Exactly solvable pieces for the SU(3) Heisenberg model on the square-octagon lattice, J = (1, 1/3)

SU(3) spins, each with three colours, sit on the infinite square-octagon lattice (4.8²). Its 2D cell has four sites (A1 to A4), and A4(0,−1) is A4 shifted by (0,−1) cells. Each cell's six bonds form two symmetry classes:
class 1, J₁ = 1: A1–A2, A1–A3, A2–A4, A3–A4 (making squares)
class 2, J₂ = 1/3: A1–A4(0,−1), A2–A3(1,0) (making dimers)
H = Σ J Pᵢⱼ counts each bond once, and Pᵢⱼ swaps two sites' colours. Bound the ground-state energy per site, e.

Decimal bounds are rounded outwards (lower ones down, upper ones up). Gaps and percentages come from the printed numbers.

Let pₖ be the mean of ⟨P⟩ over class k. The classes have 1 and 1/2 bonds per site, so e = p₁ + (1/6)p₂. An operator inequality on a small piece, averaged over its symmetry copies, constrains p₁ and p₂ in any state. Minimizing e under such constraints gives a lower bound. A piece's sites are numbered as listed. The sum C of all swaps within a set equals Σ (column − row) over the boxes of its Young diagram, which has at most three rows, and subsets' diagrams combine by the Littlewood–Richardson rule. Diagrams are given by row lengths, in the order of the C terms.

Single bonds allow −1 ≤ p₁, p₂ ≤ 1, so e ≥ −7/6, with the optimum p = (−1, −1).

Stars.
(a) On the three-arm star {A1, A2, A3, A4(0,−1)}, P₁₂+P₁₃+P₁₄ = C(1…4) − C(2…4) has minimum −2, at [2,1,1] [2,1] (C = −2, 0), and next −1, at [3,1] [3] (C = 2, 3). Its bonds 1–2, 1–3 (class 1) and 1–4 (class 2) give 2p₁ + p₂ ≥ −2, which the last optimum's −3 violates.
By p₁ ≥ −1 and (a), e = (2/3)p₁ + (1/6)(2p₁ + p₂) ≥ −2/3 − 1/3 = −1, now at p = (−1, 0).

Complete multipartite pieces.
(b) On the square {A1, A4, A2, A3} (opposite corners first), P₁₃+P₁₄+P₂₃+P₂₄ = C(1…4) − C(3,4) − C(1,2) has minimum −2, at [2,1,1] [2] [1,1] (C = −2, 1, −1) and [2,2] [2] [2] (C = 0, 1, 1), up to swapping like groups of sites, and next 0, for example at [2,1,1] [1,1] [1,1] (C = −2, −1, −1). Its four bonds of class 1 give 4p₁ ≥ −2, which the last optimum's −4 violates.
By (a) and (b), e = (1/6)(2p₁ + p₂) + (1/6)(4p₁) ≥ −1/3 − 1/3 = −2/3, now at p = (−1/2, −1).

Trial states give upper bounds.
A group of n sites, antisymmetrized in n colours, has P = −1 inside. Between groups of n and m sites with s colours in common, ⟨P⟩ = s/(nm).
Colour {A1, A2} with 1,2 and {A3, A4} with 1,3, and repeat in every cell. Then p₁ = (2 × (−1) + 2 × 1/4)/4 = −3/8 and p₂ = 1/4, so e ≤ −1/3 < −0.3333.
Colour {A1, A3(0,−1), A4(0,−1)} with 1,2,3, {A2, A3, A4} with 1,2,3, {A1(0,1), A2(0,1), A3(0,1)} with 1,2,3 and {A4(0,1), A1(0,2), A2(0,2)} with 1,2,3, and repeat by (1,1) and (1,−2). Then p₁ = (6 × (−1) + 6 × 1/3)/12 = −1/3 and p₂ = (2 × (−1) + 4 × 1/3)/6 = −1/9, so e ≤ −19/54 < −0.3518.
Random colours have e = 7/18, and the second state gains 20/27 on that.

Each row keeps the pieces above it, except in the last column. Gaps run from the exact fractions above to the −19/54 of the second state, relative to that gain.
pieces added | inequalities kept for these pieces (the strongest for each left side) | e ≥ | gap | e ≥ from these and single bonds
single bonds | 4 | −1.1667 | 110% | −1.1667
stars | 3 | −1.0000 | 88% | −1.0000
complete multipartite pieces | 1 | −0.6667 | 43% | −0.6667
The last column also rests on:
  for complete multipartite pieces, e = (1/6)p₂ + (1/4)(4p₁) ≥ −1/6 − 1/2 = −2/3
Of the inequalities kept in all rows together, two aren't printed above, as no bound in the table needs them.

So −0.6667 ≤ e ≤ −0.3518. The second state leaves slack 11/9 in (a) and 2/3 in (b). Multiplied by 1/6 and 1/6, that is 65% and 35% of the gap of 17/54. With e ≤ −19/54, the inequalities above force −0.500 ≤ p₁ ≤ −0.185; p₂ ≤ 0.889. Separable pairs have p₁ ≥ 0, so there are entangled bonds in class 1.

With unweighted pieces alone, the bound depends on the number of colours as follows:
colours | inequalities that decide | e ≥
2 | 2p₁ ≥ −1 (two-arm star); 2p₁ + p₂ ≥ −1 (three-arm star) | −1/2
3 | 2p₁ + p₂ ≥ −2 (three-arm star); 4p₁ ≥ −2 (square) | −2/3
4, 5, 6 or 8 | p₁ ≥ −1 (bond); p₂ ≥ −1 (bond) | −7/6